Entropy of multiple bonds with restricted valence on the square lattice

Each edge of the infinite square lattice has a bond order from 0 to 2, and the four orders at a vertex must sum to 0, 4 or 5. All such assignments have weight 1. Bound κ = lim Z^(1/N), where Z sums these weights on a rectangle of N vertices, with the outgoing edges free. The entropy per vertex is ln κ.

Bounds are rounded outwards (lower ones down, upper ones up). Gaps and percentages come from the printed numbers.

Let λₙ and μₙ be the growth factors of Z per row on an open strip and on a cylinder, with rows of n vertices. Building Z column by column instead uses a matrix S that is symmetric, because the weights are mirror symmetric. Rayleigh's principle for S, with half of a strip as trial vector, gives κ^(n−m) ≥ λₙ/λₘ for even m < n, and tr Sⁿ gives κⁿ ≤ μₙ for even n (Calkin–Wilf).

Each growth factor is the top eigenvalue of a transfer matrix T, in which a row stands for the n edges that lead to the next. Rows equivalent under spatial symmetry form one class. Entry (i, j) sums the weights of all rows of class j that can follow one of class i. Rows that are forbidden, or that nothing can follow, are left out.

With no vertices a row is one free edge, so λ₀ = 3.
Strip of 1, on 0, 1, 2: T = [2 3 5; 3 5 5; 5 5 3] has the characteristic factor x³ − 10x² − 28x + 22, so λ₁ ≈ 12.155.
Strip of 2, on 00, 01, 02, 11, 12, 22: T = [2 4 6 5 12 9; 2 8 9 6 13 8; 3 9 11 4 9 4; 5 12 8 9 16 9; 6 13 9 8 13 6; 9 16 8 9 12 5] maps (39, 46, 38, 59, 54, 57) to (1946, 2300, 1899, 2959, 2690, 2855), so 2690/54 ≤ λ₂ ≤ 2959/59. Numerically, λ₂ ≈ 49.977.
Cylinder of 2, joined both ways round, on 00, 01, 02, 11, 12, 22: T = [2 2 0 3 4 5; 1 3 2 2 5 3; 0 2 6 0 3 0; 3 4 0 5 6 5; 2 5 3 3 5 2; 5 6 0 5 4 3] maps (42, 37, 16, 59, 44, 57) to (796, 694, 302, 1118, 828, 1074), so 694/37 ≤ μ₂ ≤ 796/42. Numerically, μ₂ ≈ 18.859.
Strip of 3, on 000, 001, 002, 010, 011, 012, 020, 021, 022, 101, 102, 111, 112, 121, 122, 202, 212, 222: T = [2 4 6 1 6 8 2 6 10 4 8 8 20 5 20 5 12 16; 2 7 7 3 12 13 3 10 15 4 7 10 19 10 27 4 8 15; 3 7 7 4 13 13 5 15 19 2 4 7 10 11 22 2 2 8; 1 6 8 2 6 10 2 6 10 8 20 5 20 1 10 12 16 12; 3 12 13 3 10 15 3 6 10 10 19 10 27 5 20 8 15 15; 4 13 13 5 15 19 5 10 15 7 10 11 22 8 22 2 8 11; 2 6 10 2 6 10 1 2 6 5 20 1 10 0 2 16 12 5; 3 10 15 3 6 10 1 3 5 10 27 5 20 1 7 15 15 8; 5 15 19 5 10 15 3 5 8 11 22 8 22 2 10 8 11 7; 4 8 4 8 20 14 5 20 22 5 8 12 16 16 30 5 5 12; 4 7 4 10 19 10 10 27 22 4 7 8 7 15 20 4 1 5; 8 20 14 5 20 22 1 10 16 12 16 16 30 12 30 5 12 16; 10 19 10 10 27 22 5 20 22 8 7 15 20 15 27 1 5 10; 5 20 22 1 10 16 0 2 4 16 30 12 30 5 16 12 16 12; 10 27 22 5 20 22 1 7 10 15 20 15 27 8 19 5 10 10; 5 8 4 12 16 4 16 30 16 5 8 5 2 12 10 4 0 1; 12 16 4 16 30 16 12 30 22 5 2 12 10 16 20 0 1 5; 16 30 16 12 30 22 5 16 14 12 10 16 20 12 20 1 5 8] maps (33, 40, 33, 33, 45, 44, 23, 34, 39, 47, 38, 59, 55, 50, 55, 30, 47, 56) to (6743, 8192, 6836, 6868, 9282, 9027, 4775, 7052, 8052, 9651, 7783, 12172, 11273, 10266, 11280, 6191, 9700, 11576), so 6743/33 ≤ λ₃ ≤ 6868/33. Numerically, λ₃ ≈ 205.78.
Cylinder of 3, on 000, 001, 002, 011, 012, 022, 111, 112, 122, 222: T = [2 3 0 6 6 9 4 9 12 4; 1 4 2 6 12 8 3 9 10 4; 0 2 7 3 12 4 1 6 6 3; 2 6 3 9 14 9 4 10 11 4; 1 6 6 7 13 6 3 8 8 3; 3 8 4 9 12 8 3 6 6 1; 4 9 3 12 18 9 4 12 12 4; 3 9 6 10 16 6 4 11 10 4; 4 10 6 11 16 6 4 10 9 3; 4 12 9 12 18 3 4 12 9 4] maps (26, 27, 19, 33, 27, 26, 39, 35, 35, 38) to (1770, 1836, 1287, 2223, 1831, 1774, 2668, 2396, 2374, 2602), so 2223/33 ≤ μ₃ ≤ 2602/38. Numerically, μ₃ ≈ 67.990.

Each eigenvalue lies between a Rayleigh quotient and the largest ratio (Tv)ᵢ/vᵢ of a positive vector (Collatz–Wielandt), and what follows uses those enclosures unrounded, or the exact values. The table skips some odd n, takes the best m, and gives the least gap so far in ln κ over the entropy, Δ ≈ 1.42 per vertex.
n | m | κ ≥ | κ ≤ | gap/Δ | time
1 | 0 | 4.0515 | – | – | <0.01 s
2 | 0 | 4.0815 | 4.3427 | 4.4% | <0.01 s
3 | 2 | 4.1175 | – | 3.8% | <0.01 s
4 | 2 | 4.1187 | 4.1358 | 0.29% | <0.01 s
5 | 4 | 4.1204 | – | 0.26% | <0.01 s
6 | 4 | 4.1205 | 4.1225 | 0.034% | 0.01 s
8 | 6 | 4.12068 | 4.12098 | 0.0051% | 0.1 s
10 | 8 | 4.120696 | 4.120745 | 0.00084% | 1 s
12 | 10 | 4.1206975 | 4.1207065 | 0.00015% | 13 s

Parity matters here: μ₃^(1/3) = 4.081 is below κ. In ln κ, the row n = 4 lies 0.034% of Δ below the best lower bound and 0.26% above the best upper one, whereas the naive λ₄^(1/4) = 5.396 lies 19% above the upper.

Altogether 1.4160224 ≤ ln κ ≤ 1.4160247. Averaging each vertex weight independently, like Pauling, gives κ ≈ 9 × 36/81 = 4.0000, whose logarithm lies 2.1% of Δ below the lower bound.